Bottom of the lowest band, from local energies, in a face-centred orthorhombic lattice with space group F222

A particle in the infinite continuum has H = −∇² + V, where

V = 0.6 C₁ − C₂
C₁ = cos x cos y cos z
C₂ = sin x sin y sin z

The coordinates are the phases bᵢ·r of the conventional cell's reciprocal basis, so ∇² = ∂x² + 1.5∂y² + 2∂z², with energies in units of ħ²b₁²/2m. Reciprocal vectors G = (h, j, l) have integer entries that are all even or all odd, and |G|² = h² + 1.5j² + 2l². Bound the least energy E₀, which is measured from V's mean.

Bounds are rounded outwards (lower ones down, upper ones up). Percentages come from the printed numbers.

Term by term V ≥ −(0.6×1 + 1×1) = −1.6, and subdividing the cell proves V ≥ v = −1.01. To improve on E₀ ≥ −1.01, write H = (∇ + ∇S)†·(∇ + ∇S) + ε, with S real and periodic. Here ε = V + ∇²S − |∇S|² is the local energy of exp(−S). The first term is nonnegative and annihilates exp(−S), so min ε ≤ E₀ ≤ max ε (Barta).

Build S from C₁ and C₂. Each symmetrized wave C below has −∇²C = tC, so its coefficient in ∇Cᵢ·∇Cⱼ is that in CᵢCⱼ times (tᵢ + tⱼ − t)/2.

wave | t | size at most
C₁ | 4.5 | 1
C₂ | 4.5 | 1
C₃ = cos 2x | 4 | 1
C₄ = cos 2y | 6 | 1
C₅ = cos 2z | 8 | 1
C₆ = cos 2x cos 2y | 10 | 1
C₇ = cos 2x cos 2z | 12 | 1
C₈ = cos 2y cos 2z | 14 | 1
C₉ = cos 2x cos 2y cos 2z | 18 | 1
C₁₀ = sin 2x sin 2y sin 2z | 18 | 1

C₁² = 1/8 + (1/8) C₃ + (1/8) C₄ + (1/8) C₅ + (1/8) C₆ + (1/8) C₇ + (1/8) C₈ + (1/8) C₉, so |∇C₁|² = 9/16 + (5/16) C₃ + (3/16) C₄ + (1/16) C₅ − (1/16) C₆ − (3/16) C₇ − (5/16) C₈ − (9/16) C₉
C₁C₂ = (1/8) C₁₀, so ∇C₁·∇C₂ = −(9/16) C₁₀
C₂² = 1/8 − (1/8) C₃ − (1/8) C₄ − (1/8) C₅ + (1/8) C₆ + (1/8) C₇ + (1/8) C₈ − (1/8) C₉, so |∇C₂|² = 9/16 − (5/16) C₃ − (3/16) C₄ − (1/16) C₅ − (1/16) C₆ − (3/16) C₇ − (5/16) C₈ + (9/16) C₉

For S = s₁C₁ + s₂C₂, ε has mean −0.5625 s₁² − 0.5625 s₂², and its terms include C₁ times 0.6 − 4.5 s₁ and C₂ times −1 − 4.5 s₂.

The coefficients 2/15 and −2/9 would make ∇²S cancel V. Tuned for a term-by-term estimate, S = 0.13 C₁ − 0.22 C₂ gives
ε = −0.03673125 + 0.015 C₁ − 0.01 C₂ + 0.00984375 C₃ + 0.00590625 C₄ + 0.00196875 C₅ + 0.00408125 C₆ + 0.01224375 C₇ + 0.02040625 C₈ − 0.01771875 C₉ − 0.032175 C₁₀.
The waves add up to at most 0.12935 in size, so E₀ ≥ −0.1661.

Tuned for the true minimum, S = 0.13 C₁ − 0.21 C₂ gives
ε = −0.0343125 + 0.015 C₁ − 0.055 C₂ + 0.0085 C₃ + 0.0051 C₄ + 0.0017 C₅ + 0.0038125 C₆ + 0.0114375 C₇ + 0.0190625 C₈ − 0.0153 C₉ − 0.0307125 C₁₀.
At (π/2, π/2, 0), ε ≈ −0.0882, and subdivision proves −0.0968 ≤ ε ≤ 0.056 everywhere.

Since min ε is concave in S, it can be maximized numerically, and then proved by subdivision. The listed waves join S in order of their terms' sizes in the last ε above. The shortfall is measured from the upper end of −0.0376486 ≤ E₀ ≤ −0.0376485, which Ritz's method and a Schur complement give in 637 fully symmetric functions (the ground state is positive, so it has that symmetry).

waves in S | rounded coefficients of C₁, C₂ | E₀ ≥ | relative shortfall | time
C₁ and C₂ | 0.13, −0.21 | −0.0954 | 153% | 63 ms
+ C₈, C₁₀ | 0.13, −0.22 | −0.0727 | 93% | 75 ms
+ C₃, C₇, C₉ | 0.13, −0.22 | −0.0452 | 20% | 0.8 s
+ C₄, C₅, C₆ | 0.13, −0.22 | −0.0399 | 6.0% | 1.8 s
+ 10 more from the previous row's ε | 0.13, −0.22 | −0.03807 | 1.1% | 0.6 s
+ 20 more from the previous row's ε | 0.13, −0.22 | −0.037686 | 0.10% | 1.5 s

Second-order perturbation theory gives −0.6²×(1/8)/4.5 − 1²×(1/8)/4.5 ≈ −0.037778, which is provably too low, by about 0.34% of |E₀|.

Scale V by λ, and compare the first row's bound and relative shortfall with those of the Schur complement on the 4 functions of least t, which lowers λV among the rest to a floor proved afresh for each λ. Barta's bounds use the unrounded coefficients.

λ | E₀ at most | floor of λV | rounded coefficients in S | Barta | Schur
0.25 | −0.002360600 | −0.251 | 0.034, −0.055 | −0.00617 (161%) | −0.002360617 (0.00072%)
1 | −0.0376485 | −1.01 | 0.13, −0.21 | −0.0954 (153%) | −0.037666 (0.046%)
4 | −0.576 | −4.01 | 0.35, −0.69 | −1.164 (102%) | −0.601 (4.3%)
16 | −6.74 | −16.1 | 0.56, −1.7 | −8.81 (31%) | −12.75 (89%)

Barta's bound is the higher only at λ = 16.